Casimir inequalities for the spin-(1, 1, ½, 1, 1) Heisenberg kagome strip

Each cell n ∈ ℤ has spins aₙ, bₙ, cₙ, dₙ and fₙ of lengths 1, 1, ½, 1 and 1 (ħ = 1), and

H = Σₙ [aₙ·cₙ + bₙ·cₙ + cₙ·dₙ + cₙ·fₙ + aₙ·dₙ + bₙ·fₙ + dₙ·aₙ₊₁ + fₙ·bₙ₊₁].

Bound the ground-state energy per cell, e, in exact rationals by adding angular momenta.

Bounds are rounded outwards (lower ones down, upper ones up), but a fraction's decimal after ≈ is rounded to the nearest. The gap and percentages come from the printed bounds, and the one after “at most” is rounded up.

Averaged over n, let x = ⟨aₙ·cₙ + bₙ·cₙ + cₙ·dₙ + cₙ·fₙ⟩/4, y = ⟨aₙ·dₙ + bₙ·fₙ⟩/2 and z = ⟨dₙ·aₙ₊₁ + fₙ·bₙ₊₁⟩/2, so that e = 4x + 2y + 2z. A block here is two groups of spins, with one coupling inside each and one between them. The pairs in a group of total length A add up to [A(A + 1) − Σs(s + 1)]/2, and groups of lengths A ≥ B have a scalar product in [−B(A + 1), AB]. A block's lowest level, averaged over its images under the lattice's symmetries, is a linear inequality on the means, and a linear program combines these.

Single bonds give x ≥ −1, y ≥ −2 and z ≥ −2, so e ≥ −4 − 4 − 4 = −12.

Blocks of three spins:
- (a₁ + c₁ + d₁)² ≥ 3/4 (spin ½ or more) puts its three pairs' sum at or above (3/4 − 2×2 − 3/4)/2, so 2x + y ≥ −2 (the last optimum had −4).
Then e = 2(2x + y) + 2z ≥ −4 − 4 = −8. An optimal point is x = −1/2, y = −1, z = −2. Such blocks of four, five or six gain nothing in x, y and z alone.

Bring in the uncoupled p = ⟨cₙ·aₙ₊₁ + cₙ·bₙ₊₁ + dₙ·cₙ₊₁ + fₙ·cₙ₊₁⟩/4 and q = ⟨aₙ·aₙ₊₁ + bₙ·bₙ₊₁ + dₙ·dₙ₊₁ + fₙ·fₙ₊₁⟩/4, which must cancel in the end:
- With a₁ + c₁ + a₂ of length ½, 3/2 or 5/2, 5 d₁·(a₁ + c₁ + a₂) + 2 (a₁·c₁ + a₁·a₂ + c₁·a₂) is at least −5 − 4 = −9, −25/2 − 1 = −27/2 or −35/2 + 4 = −27/2, so 7x + 5y + 5z + 2p + 2q ≥ −27/2.
- With a₁ + a₂ and c₁ + d₁ of lengths (0, ½), (0, 3/2), (1, ½), (1, 3/2), (2, ½) or (2, 3/2), 4 (a₁ + a₂)·(c₁ + d₁) + a₁·a₂ + 8 c₁·d₁ is at least −10, 2, −13, −7, −13 or −13, so 12x + 4y + 4z + 4p + q ≥ −13.
- With a₁ + c₁ of length ½ or 3/2, −3 a₂·(a₁ + c₁) + 2 a₁·c₁ is at least −3/2 − 2 = −7/2 or −9/2 + 1 = −7/2, so 2x − 3p − 3q ≥ −7/2.
- c₁·a₂ ≤ ½×1, so p ≤ 1/2.
Then e = (14/45)(7x + 5y + 5z + 2p + 2q) + (1/9)(12x + 4y + 4z + 4p + q) + (11/45)(2x − 3p − 3q) − (1/3)p ≥ −21/5 − 13/9 − 77/90 − 1/6 = −20/3 ≈ −6.6667. An optimal point is x = −1/2, y = −1/3, z = −2, p = 1/2, q = 1/3.

All two-group blocks of up to six among seven consecutive spins (ordered a₁, b₁, c₁, d₁, f₁, a₂, …), with 12 unknowns, give e ≥ −6.6382 from 10 inequalities, a separate certificate that is not printed. The uncoupled p and q were picked with hindsight, by trying subsets of the means in this program's certificate.

From above, take products of blocks in which two groups at full length are coupled to their least total spin. The projection theorem gives the moments, and a bond between blocks has their product. Periods of 1 and 2 cells were searched.
- Single spins, repeated every cell: point a₁, b₁ up and c₁, d₁, f₁ down. Then x = (−2×1/2 + 2×1/2)/4 = 0, y = −1 and z = −1, so e ≤ −4.
- Pairs, repeated every two cells: couple b₁ with c₁ to total spin ½, pointing up, so that ⟨b₁·c₁⟩ = −1, ⟨bᶻ₁⟩ = 2/3 and ⟨cᶻ₁⟩ = −1/6; likewise f₂ with c₂, pointing down; couple d₁ with a₂ to a singlet, so that ⟨d₁·a₂⟩ = −2; likewise d₂ with a₃; point b₂ up and f₁ down. Then x = (−2×1 + 2×1/6 + 4×0)/8 = −5/24, y = (2×0 − 2×2/3)/4 = −1/3 and z = (−2×2 − 1 − 4/9)/4 = −49/36, so e ≤ −38/9 ≈ −4.2222.
- Up to five spins, repeated every two cells: couple a₁ + a₂ (spin 2) with d₁ to total spin 1, pointing up, so that, for example, ⟨a₁·d₁⟩ = −3/2, ⟨aᶻ₁⟩ = 3/4 and ⟨dᶻ₁⟩ = −1/2; likewise b₁ + b₂ with f₁, pointing up; couple d₂ + f₂ (spin 2) with c₂ to total spin 3/2, pointing down, so that, for example, ⟨c₂·d₂⟩ = −3/4, ⟨dᶻ₂⟩ = −9/10 and ⟨cᶻ₂⟩ = 3/10; point c₁ down. Then x = (−2×3/8 + 2×9/40 + 2×1/4 − 2×3/4)/8 = −13/80, y = (−2×3/2 − 2×27/40)/4 = −87/80 and z = (−2×3/2 − 2×27/40)/4 = −87/80, so e ≤ −5.

Numerically, locally translation-invariant density matrices on 8 spins certify e ≥ −6.623 (3 s for the best cluster tried), and a matrix-product state of bond dimension 32 certifies e ≤ −5.996 (2 s). The gap between the rational bounds −6.6382 (from all two-group blocks) and −5 is 1.64, about 27% of |e| ≈ 5.996. By the numerical bounds, the rational lower bound's own error is at most 40% of that gap.

The matrix-product state has x = −0.213, y = −1.207, z = −1.365, p = 0.160 and q = 0.614 (uncertified). Its excess over −20/3, which includes its own error, is the sum of each inequality's slack times its multiplier:

inequality | slack | multiplier | product
7x + 5y + 5z + 2p + 2q ≥ −27/2 | 0.697 | 14/45 | 0.217
12x + 4y + 4z + 4p + q ≥ −13 | 1.410 | 1/9 | 0.157
2x − 3p − 3q ≥ −7/2 | 0.752 | 11/45 | 0.184
p ≤ 1/2 | 0.340 | 1/3 | 0.113

These products, from the rounded means, add up to 0.671.